The dipole moment μ_z of PNO from density matrices under an energy cap

PNO is linear, in the order P–N–O along z. It has P–N = 1.53 Å and N–O = 1.18 Å. Ĥ is the Coulomb Hamiltonian of 10 electrons (20 more are frozen) in 9 orbitals: 2π⁴ 9σ² 3π⁴ of Hartree–Fock (RHF) in cc-pVDZ, and the 4 virtual combinations closest to the STO-3G space. Its rounded integrals define a finite-basis problem, not the continuum one. Energies are in mEh, with totals counted from E(RHF) = −469.950 Eh. The Fock levels are 2π −677, 9σ −581 (84% on P), 3π −368 (50% on P), 4π 144 (45% on P), 10σ 395 (60% on P) and 11σ 863 (46% on N). Percentages are uncertified weights of orbitals on atoms and, below, of vectors in excitations i → a of the RHF determinant (only the largest are listed).

ψ is the lowest of 1386 ¹A₁ states (in C₂v), and A is the dipole moment μ_z, Σqz over all charges q, about the centre of nuclear charge (in D). Operators are projected on these states. Enclose ⟨A⟩ in ψ by semidefinite programs over the 504 elements of the one- and two-electron density matrices, given the electron number N, the spin S and an upper bound U on the energy. Bounds are rounded outwards. Widths are taken from the printed bounds; other table entries, intermediate steps and diagnostics use unrounded values.

The one-electron matrix of A has the rounded eigenvalues −7.71 (×2), −5.39, −1.95 (×2), 1.75, 4.89 (×2), 7.49, and the frozen electrons add 6.85. Filling the unrounded ones from either end with 5 pairs gives A₋ = −42.6 ≤ A ≤ A₊ = 41. Shell by shell, RHF gives 6.845 (frozen electrons) − 4×4.548 (2π) + 2×5.671 (9σ) − 4×0.650 (3π) ≈ −2.61. Every state has ⟨O†O⟩ ≥ 0 for O ~ aa (D), a†a† (Q) and a†a (G), and ⟨O†O + OO†⟩ ≥ 0 for aaa (T1) and a†aa (T2). For O ~ a†a that keep its spin and spatial symmetry, the eigenstate ψ also obeys 9 Brillouin equations ⟨[Ĥ, O]⟩ = 0 (B) and, being the lowest, stability, ⟨[O†, [Ĥ, O]]⟩ ≥ 0 (St). So ⟨A⟩ lies between the extremes of A over all density matrices that pass these tests and have ⟨Ĥ⟩ ≤ U; no gap is needed. With U = −127.84, from full CI, verified dual solutions give these intervals, whose widths are in units of 0.598, the distance from RHF's −2.607 to the uncertified true −2.009:
conditions | largest block | seconds | energy ≥ | ⟨A⟩ | width
D and occupations ≤ 2 | 18 | 0.25 | −5293 | [−39.1, 31.2] | 120
DQ | 18 | 0.23 | −1206 | [−15.1, 14.3] | 49
DQG | 27 | 0.54 | −147 | [−4.7, 0.8] | 9.2
DQG + B | 27 | 0.50 | −147 | [−3.0, −0.9] | 3.5
DQG + T1 + T2 | 189 | 17 | −129.5 | [−2.9, −1.2] | 2.8
DQG + T1 + T2 + B | 189 | 18 | −129.5 | [−2.28, −1.73] | 0.92

B removes 62% of the DQG width. It cannot raise the energy bound, since the relaxed set is closed under orbital rotations. T1 and T2 take the distance from that bound to U from 19.16 to 1.66, for which a square-root law predicts a width of 5.5×√(1.66/19.16) ≈ 2; it is 1.7. Keeping occupations between 0 and 2, DQG + B gives [−3.1, −0.7] without D, [−3.5, 0.0] without Q and [−12.5, 11.9] without G.

On states of this N and S, with the squares O†O sorted by O's spin, the DQG certificates read, with rounded multipliers, A + 4.7 ⪰ 0.0704(U − Ĥ) + squares, whose mean in ψ includes 71% from singlet G, 10% from triplet G and 9.2% from singlet Q; and 0.8 − A ⪰ 0.0715(U − Ĥ) + squares, whose mean in ψ includes 70% from singlet G, 9.7% from singlet Q and 8.8% from triplet G. DQG's extreme one-electron density matrices (uncertified) differ most in:
element | of A | at the minimum | in ψ | at the maximum
3π–4π | 4.54 | −0.086 | 0.027 | 0.143
9σ–10σ | 2.91 | −0.098 | −0.039 | 0.003
2π–4π | 0.53 | 0.004 | 0.028 | 0.053
4π (one orbital) | 0.43 | 0.115 | 0.109 | 0.144
The minimum has |⟨[Ĥ, O]⟩| = 230 for the rotation of 3π into 4π, and a violated doublet T2 condition, led by a†(2π) a(3π) a(4π). The maximum has |⟨[Ĥ, O]⟩| = 230 for the rotation of 3π into 4π, and a violated doublet T2 condition, led by a†(3π) a(3π) a(4π).

Looser caps give these intervals, beside the extremes over genuine states under the same cap:
cap U | all ¹A₁ states (uncertified) | DQG | DQG + B | DQG + B + St
none | – | [−42.6, A₊] | [−41.4, 39.3] | [−19.3, 19.2]
0 (RHF) | [−9.0, 5.1] | [−9.4, 5.6] | [−5.0, 1.6] | [−5.0, 1.6]
−112.5 (CISD) | [−4.5, 0.4] | [−5.7, 1.7] | [−3.3, −0.5] | [−3.3, −0.5]
−127.84 (full CI) | [−2.049, −1.968] | [−4.7, 0.8] | [−3.0, −0.9] | [−3.0, −0.9]

Under the RHF and CISD caps, DQG + B gives a narrower interval than perfect knowledge of which density matrices belong to states would. With no cap, B and St leave 46% of DQG's interval, and B alone 97%. The RHF value, −2.607, is first excluded by DQG + T1 + T2 + B, and that proves that correlation in this space raises ⟨A⟩ by 0.32 to 0.88 D. ⟨A⟩ is negative, as DQG + B is the first to prove, so that the O end is the negative one.